The monomer–dimer gas on the bow-tie lattice with two types of bond

The infinite bow-tie lattice has sites A and B in each cell (r₁,r₂). With a bare letter meaning cell 0, the bonds of type 1 are the translates of A–B, A–B(−1,0), A–B(0,−1) and A–B(−1,−1); those of type 2 are the translates of A–A(1,0). Dimers cover bonds, no two sharing a site, with activity 3z on type 1 and z on type 2, where z = 1/4. Bound the pressure p = lim (ln Z)/N per site.

Bounds are rounded outwards (lower ones down, upper ones up). Gaps and percentages come from the printed numbers.

By Heilmann–Lieb the matching polynomial's roots are real, with squares x ≤ 4×13 = 52, as a path continues along bonds of total weight at most 13. So p is the mean of g(x) = ½ ln(1 + (1/4)x), whose derivatives alternate in sign. By Godsil, ⟨xᵏ⟩ counts closed walks of length 2k on the tree of self-avoiding paths, each outward step weighted by its activity over z.

From A, the paths of 1, 2, … steps weigh 14, 134, 1358, 12374, 117458, and the closed walks of 2, 4, … steps 14, 14² + 4×3×9 + 2×13 = 330, 14³ + 2×14×134 + 4×3×9² + 2×13² + 1358 = 9164, then 275530 and 8680644.
From B, the paths of 1, 2, … steps weigh 12, 132, 1248, 11976, 110256, and the closed walks of 2, 4, … steps 12, 12² + 4×3×11 = 276, 12³ + 2×12×132 + 4×3×11² + 1248 = 7596, then 227364 and 7143852.
With two rings of 3 bonds per cell, of total weight 18, the mean first departs from that on the tree of all non-reversing paths at k = 3: 8434 − 6×18/2 = 8380.

For k = 0, 1, …, the moments mₖ = ⟨xᵏ⟩ begin 1, 13, 303, 8380, 251447, 7912248, 256840608, 8522098332. The means of (52 − x)xᵏ begin 39, 373, 7376, 184313, 5162996, 154596288.

A Gauss, Radau or Lobatto rule replaces the spectrum by a few weighted nodes with the same moments up to order K, fixing none, one or both ends of x's range as nodes. The others are the roots of a polynomial that is orthogonal under the weight which vanishes at those ends. The rule integrates a Hermite interpolant of g, whose remainder has one sign, so rules with a node at 0 give lower bounds and the others upper bounds.
K = 1: Lobatto gives (3/4) g(0) + (1/4) g(52), so p ≥ 0.329.
   Gauss gives g(13), so p ≤ 0.724.
K = 2: Radau gives (134/303) g(0) + (169/303) g(303/13), so p ≥ 0.535.
   Radau gives 0.9190 g(373/39) + (134/1655) g(52) ≈ 0.561 + 0.107, so p ≤ 0.668.
K = 3: Lobatto gives 0.3873 g(0) + 0.5853 g(7376/373) + 0.02741 g(52) ≈ 0 + 0.5216 + 0.0362, so p ≥ 0.557.
   Gauss, from the roots of 134x² − 4441x + 17131, gives 0.64739 g(4.4568) + 0.35261 g(28.685) ≈ 0.2423 + 0.3704, so p ≤ 0.613.
K = 4: Radau, from the roots of 17131x² − 729671x + 5964041, gives 0.2798 g(0) + 0.4739 g(11.03) + 0.2463 g(31.56) ≈ 0 + 0.3137 + 0.2691, so p ≥ 0.582.
   Radau, from the roots of 148535x² − 4436959x + 14343373, gives 0.5964 g(3.688) + 0.3946 g(26.18) + 0.009009 g(52) ≈ 0.195 + 0.399 + 0.012, so p ≤ 0.606.
K = 5: Lobatto, from the roots of x² − 39.48198x + 286.6116, gives 0.2568 g(0) + 0.457124 g(9.58741) + 0.28316 g(29.895) + 0.002931 g(52) ≈ 0 + 0.27950 + 0.30255 + 0.00387, so p ≥ 0.585.
   Gauss, from the roots of 1669011x³ − 87122885x² + 1112440162x − 2049800131, gives 0.46434 g(2.2084) + 0.3532 g(16.71) + 0.1825 g(33.28) ≈ 0.1021 + 0.2904 + 0.2037, so p ≤ 0.597.

Gaps are relative to the last row's midpoint, p ≈ 0.592, and K = 9 is skipped.
K | p ≥ | p ≤ | gap/p
6 | 0.5902 | 0.5948 | 0.78%
7 | 0.5908 | 0.5930 | 0.37%
8 | 0.59169 | 0.59269 | 0.17%
10 | 0.59201 | 0.59224 | 0.039%
These rules and 10 exact moments took 0.3 s. The Mayer series begins 13/8 − 303/64 + 2095/96 − 251447/2048 ≈ −104.1, with growing terms. At K = 8, knowing only x ≤ 104 gives p ≤ 0.59283, and having no ceiling p ≤ 0.59296, which multiply the gap by 1.1 and 1.3.

The covered share of the sites is ρ = ⟨zx/(1 + zx)⟩. Its derivatives in x alternate too, and the rules without the top node are Padé approximants. These are the first few.
ρ ≤ 13z/(1 + 13z) ≤ 0.7648
ρ ≥ 169z/(13 + 303z) ≥ 0.4760
ρ ≤ (1742z + 17131z²)/(134 + 4441z + 17131z²) ≤ 0.6507
ρ ≥ (222703z + 4295030z²)/(17131 + 729671z + 5964041z²) ≥ 0.5663
K = 10 gives 0.5970 ≤ ρ ≤ 0.5986. The Bethe approximation, which ignores rings, gives p ≈ 0.59232, and that lies 0.014% of p above the upper bound.